Casimir inequalities for the spin-1 Heisenberg checkerboard ladder

Each cell n ∈ ℤ has spins aₙ, bₙ, cₙ and dₙ of length 1 (ħ = 1), and

H = Σₙ [2 (aₙ·cₙ + bₙ·dₙ + cₙ·aₙ₊₁ + dₙ·bₙ₊₁ + aₙ·bₙ + cₙ·dₙ) + 3 (aₙ·dₙ + bₙ·cₙ)].

Bound the ground-state energy per cell, e, in exact rationals by adding angular momenta.

Bounds and percentage ranges are rounded outwards (lower ends down, upper ends up). The gap and percentages come from the printed bounds.

Averaged over n, let x = ⟨aₙ·cₙ + bₙ·dₙ⟩/2, y = ⟨cₙ·aₙ₊₁ + dₙ·bₙ₊₁⟩/2, z = ⟨aₙ·bₙ + cₙ·dₙ⟩/2 and u = ⟨aₙ·dₙ + bₙ·cₙ⟩/2, so that e = 4x + 4y + 4z + 6u. A block here is two groups of spins, with one coupling inside each and one between them. The pairs in a group of total length A add up to [A(A + 1) − Σs(s + 1)]/2, and groups of lengths A ≥ B have a scalar product in [−B(A + 1), AB]. A block's lowest level, averaged over its images under the lattice's symmetries, is a linear inequality on the means, and a linear program combines these.

Single bonds give x ≥ −2, y ≥ −2, z ≥ −2 and u ≥ −2, so e ≥ −8 − 8 − 8 − 12 = −36.

Blocks of three spins:
- (a₁ + b₁ + c₁)² ≥ 0 puts its three pairs' sum at or above (0 − 3×2)/2, so x + z + u ≥ −3 (the last optimum had −6).
- c₁·(b₁ + a₂) ≥ −1×(2 + 1), so y + u ≥ −3 (was −4).
Then e = 4(x + z + u) + 2y + 2(y + u) ≥ −12 − 4 − 6 = −22. An optimal point is x = −1, y = −2, z = −1, u = −1.

Blocks of four spins:
- (a₁ + b₁ + c₁ + d₁)² ≥ 0 puts its six pairs' sum at or above (0 − 4×2)/2, so x + z + u ≥ −2 (was −3).
Then e = 4(x + z + u) + 2y + 2(y + u) ≥ −8 − 4 − 6 = −18. An optimal point is x = 0, y = −2, z = −1, u = −1. Such blocks of five or six gain nothing in x, y, z and u alone.

Bring in the uncoupled p = ⟨cₙ·bₙ₊₁ + dₙ·aₙ₊₁⟩/2, q = ⟨aₙ·bₙ₊₁ + bₙ·aₙ₊₁ + cₙ·dₙ₊₁ + dₙ·cₙ₊₁⟩/4 and r = ⟨aₙ·aₙ₊₁ + bₙ·bₙ₊₁ + cₙ·cₙ₊₁ + dₙ·dₙ₊₁⟩/4, which must cancel in the end:
- With a₁ + b₁ + d₁ + a₂ of length 0, 1, 2, 3 or 4, 3 c₁·(a₁ + b₁ + d₁ + a₂) + a₁·b₁ + a₁·d₁ + a₁·a₂ + b₁·d₁ + b₁·a₂ + d₁·a₂ is at least −4, −9, −10, −10 or −9, so 4x + 3y + 4z + 4u + p + q + r ≥ −10.
- With a₁ + b₁ + d₁ of length 0, 1, 2 or 3, −2 a₂·(a₁ + b₁ + d₁) + a₁·b₁ + a₁·d₁ + b₁·d₁ is at least 0 − 3 = −3, −2 − 2 = −4, −4 + 0 = −4 or −6 + 3 = −3, so x + z + u − 2p − 2q − 2r ≥ −4.
Then e = (2/3)(4x + 3y + 4z + 4u + p + q + r) + (x + z + u) + (1/3)(x + z + u − 2p − 2q − 2r) + 2(y + u) ≥ −20/3 − 2 − 4/3 − 6 = −16. An optimal point is x = −1, y = −1, z = 1, u = −2, p = −1, q = 1, r = 1.

All two-group blocks of up to six among seven consecutive spins (ordered a₁, b₁, c₁, d₁, a₂, …), with 11 unknowns, stay at −16. The uncoupled p, q and r were picked with hindsight, by trying subsets of the means in this program's certificate.

From above, take products of blocks in which two groups at full length are coupled to their least total spin. The projection theorem gives the moments, and a bond between blocks has their product. Periods of 1 and 2 cells were searched.
- Single spins, repeated every cell: point a₁, b₁ up and c₁, d₁ down. Then x = −1, y = −1, z = 1 and u = −1, so e ≤ −10.
- Pairs, repeated every cell: couple a₁ with d₁ to a singlet, so that ⟨a₁·d₁⟩ = −2; likewise b₁ with c₁. Then x = 0, y = 0, z = 0 and u = −2, so e ≤ −12.
- Up to four spins: nothing lower was found.

Numerically, weighted clusters of 8 spins certify e ≥ −15.290 (0.3 s for the best cluster tried), and a matrix-product state of bond dimension 32 certifies e ≤ −14.319 (4 s). The gap between the rational bounds −16 and −12 is 4.00, about 28% of |e| ≈ 14.319. By the numerical bounds, the rational lower bound's own error is 17 to 43% of that gap.

The matrix-product state has x = 0.261, y = −1.260, z = −0.386, u = −1.463, p = 0.299, q = 0.699 and r = −0.185 (uncertified). Its excess over −16, which includes its own error, is the sum of each inequality's slack times its multiplier:

inequality | slack | multiplier | product
4x + 3y + 4z + 4u + p + q + r ≥ −10 | 0.681 | 2/3 | 0.454
x + z + u ≥ −2 | 0.412 | 1 | 0.412
x + z + u − 2p − 2q − 2r ≥ −4 | 0.786 | 1/3 | 0.262
y + u ≥ −3 | 0.277 | 2 | 0.554

These products, from the rounded means, add up to 1.682.

With coupling J on the u bonds, e = 4x + 4y + 4z + 2Ju. Keep to coupled pairs. Other blocks then matter too:
- c₁·(d₁ + a₂) ≥ −1×(2 + 1), so y + z ≥ −3.
- c₁·(a₁ + a₂) ≥ −1×(2 + 1), so x + y ≥ −3.
- c₁·(a₁ + d₁ + a₂) ≥ −1×(3 + 1), so x + y + z ≥ −4.

J | optimal x, y, z, u | e ≥
0 to 2 | −1, −2, −1, 0 | −16
2 to 4 | −1, −2, 0, −1 | −12 − 2J
4 to 8 | −1, −1, 1, −2 | −4 − 4J